Two fermions and an impurity in a one-dimensional trap

Two identical fermions A of mass 4 and an atom B of mass 1 move on a continuous line, each in a harmonic trap with ħ = ω = 1. Pairs repel by gδ(x − x′), with g(AB) = 0.5. E is the second level of odd parity of the internal motion, without the centre of mass's ½.

Bounds are rounded outwards (lower ones down, upper ones up). Gaps come from the printed numbers.

In mass-scaled coordinates this is a plane oscillator, where a pair of reduced mass μ makes a δ line of strength γ = g√μ: 0.5√(4/5) = 0.44721 for AB. Each ordering fills a wedge of angle φ, with cos²φ = 2 × (4/5)/4² = 1/10 (71.57°) for AAB and cos²φ = (4/5) × (4/5)/1² = 16/25 (36.87°) for ABA. Free levels are 2, 4, 4, 6, 6, 6, 8, 8, …, and hard cores on all three pairs give 3 + 180°/71.57° in AAB, so 4 ≤ E ≤ 5.516.

In the free states with (2, 1) and (0, 3) quanta along and across AA, √π V = 2 × 0.44721 × [[99/400, 0.1949], [0.1949, 297/400]] ≈ [[0.221, 0.174], [0.174, 0.664]], with eigenvalues 0.161 and 0.724, so first order estimates 4 + 0.161/√π = 4.091.

Weinstein weakens each line by letting it act on only n Hermite modes. With G their free resolvent, each negative eigenvalue of 1/γ + G(ε) is a level lifted above ε. One mode for each line lifts this level by less than 0.01.

Rayleigh–Ritz with polynomials in each wedge's polar coordinates gives upper bounds. Gaps are relative to the shift from 4, about 0.100.
n | trial functions | lower | upper | gap | time
1 | hard cores | 4.00 | 5.52 | 1520% | 50 ms
2 | 12 | 4.10 | 4.27 | 170% | 50 ms
4 | 40 | 4.10031 | 4.10042 | 0.11% | 70 ms
8 | 84 | 4.10031361 | 4.10031399 | 0.00038% | 0.10 s
So 4.10031361 ≤ E ≤ 4.10031399.

The same methods enclose the other low levels of this symmetry.
level | free | bounds (lower at n = 8) | all cores hard
lowest | 2 | [2.392071, 2.392075] | 1 + 180°/71.57° ≈ 3.515 in AAB
third | 4 | [4.357446, 4.357454] | 1 + 180°/36.87° ≈ 5.882 in ABA
fourth | 6 | [6.000335, 6.000336] | 1 + 360°/71.57° ≈ 6.030 in AAB
fifth | 6 | [6.086015, 6.086017] | 5 + 180°/71.57° ≈ 7.515 in AAB
sixth | 6 | [6.332812, 6.332828] | 3 + 180°/36.87° ≈ 7.882 in ABA

Scaling all couplings:
g(AB) | lower at n = 16 | upper
0.05 | 4.0091800 | 4.0091801
0.25 | 4.0478248 | 4.0478249
1 | 4.2170359 | 4.2170364
5 | 5.0232220 | 5.0232262